Zero-point isotope shift between ⁸⁰Se³²S and ⁸⁰Se³⁴S

The ³Σ⁻ state of ⁸⁰Se³²S, not rotating and with electron spin ignored, is modelled in cm⁻¹ on the whole line by

H = −1.88979 d²/dx² + V, V = 40260y² + 400y³ + 600y⁴ − 800y⁵, y = 1 − e⁻ˣ < 1.

Here x = 1.6(r − 2.051) for a bond length r in Å, and the reduced mass 22.8361 u gives the kinetic coefficient K = 1.88979. V was fitted to CCSD(T)/def2-TZVPP energies from 1.86 to 2.32 Å (rms error 2 cm⁻¹ about its unrounded minimum) and made to keep a single well outside that range; the rounded numbers define H.

For ⁸⁰Se³⁴S (reduced mass 23.8364 u) V is the same and K = 1.81049. With E(K) the lowest eigenvalue, bound Δ = E(1.88979) − E(1.81049), and the rms spread of r in ⁸⁰Se³²S. All claims are about this model, not about experiment.

Bounds, including derived ones and any figure marked "at least", are rounded outwards (lower ones down, upper ones up). Percentages of Δ come from the printed bounds, and ⟨V⟩ is the printed upper bound less the kinetic energy.

Sturm's theorem gives V ≥ 40209y², a Morse curve, so at each K used below

E(K) ≥ √(40209K) − K/4.

This is 275.184 for ⁸⁰Se³²S and 269.358 for ⁸⁰Se³⁴S. The state exp(−px − be⁻ˣ) has kinetic energy Kp/2. For ⁸⁰Se³²S, p = 145.5 and b = 146 give 137.482223 and ⟨V⟩ ≈ 137.902626, so E ≤ 275.384849, with energy variance 0.08867. For ⁸⁰Se³⁴S, p = 148.61 and b = 149.1 give 134.528459 and ⟨V⟩ ≈ 135.025773, so E ≤ 269.554232, with energy variance 0.04707. From V ≥ 40000y², the next levels are at least 820.5 and 803.2. Temple's inequality subtracts 0.08867/545.12 and 0.04707/533.65, leaving the lower bounds 275.384686 and 269.554143.

Subtracting gives 5.62 ≤ Δ ≤ 6.03 with the Morse bound. But H is linear in K, so E(K) is concave, and the slope Δ/0.0793 lies between those of chords reaching a distance h further out on either side, to fictitious masses. Errors in E are then multiplied by 0.0793/h, while curvature costs more as h grows. With h = 0.07, the Morse formula gives E(1.95979) ≥ 280.225 and E(1.74049) ≥ 264.108, so

(280.225 − 275.384849)/0.07 ≤ Δ/0.0793 ≤ (269.554232 − 264.108)/0.07, or 5.48 ≤ Δ ≤ 6.17.

The table repeats this with three grades of bound on E, each also calculated at the fictitious masses. The last multiplies the trial state by a sextic in y (5 ms per mass), which gives [275.3847333, 275.3847334] and [269.5541887, 269.5541888] for the two real ones.

Δ from | Morse | Temple | Temple, 7 functions
subtraction | [5.62, 6.03] | [5.83045, 5.83071] | [5.8305445, 5.8305447]
h = 0.9 | [5.1, 7.0] | [5.2, 7.0] | [5.2, 7.0]
h = 0.3 | [5.49, 6.21] | [5.55, 6.17] | [5.55, 6.17]
h = 0.07 | [5.48, 6.17] | [5.71, 5.96] | [5.71, 5.96]
h = 0.02 | [4.9, 6.7] | [5.75, 5.92] | [5.75, 5.92]
h = 0.004 | [1.7, 9.8] | [5.76, 5.90] | [5.76, 5.90]

With the Morse bound, subtraction (7.0% of Δ) beats the best chords (12%, at h = 0.07). With Temple's, subtraction (0.0045% of Δ) beats the best chords (2.4%, at h = 0.004). With 7 functions, subtraction (3.4×10⁻⁶% of Δ) beats the best chords (2.4%, at h = 0.004). The table's best ends give 5.8305445 ≤ Δ ≤ 5.8305447 cm⁻¹. The harmonic rule √40260·(√1.88979 − √1.81049) = 5.84928 is too high by at least 0.018; less the Morse term 0.0793/4 it is 5.82946, too low by at least 0.0010.

The slope dE/dK is ⟨−d²/dx²⟩. Chords to K = 1.88979 ± 0.002, with 11 functions, put it between 72.723 and 72.763, so Heisenberg's inequality gives Var x ≥ 1/(4·72.763). In the other direction, the sum rule Σₙ(Eₙ − E₀)|x₀ₙ|² = 1.88979 gives Var x ≤ 1.88979/(E₁ − E₀). From V ≥ 40200y², E₂ ≥ 1366, and Lehmann's method with 10 functions proves E₁ − E₀ ≥ 548.021. Dividing by the scale 1.6 Å⁻¹, the rms spread of r in ⁸⁰Se³²S lies in [3.6634, 3.6702] pm. A grid solution has 3.6671 pm, with 0.34% of the sum rule beyond n = 1 (both uncertified). The harmonic value 3.65805 pm is too low by at least 0.0053 pm.

Gaps and ratios use the printed bounds unless stated. Intermediate decimals and uncertified values are each rounded from full precision.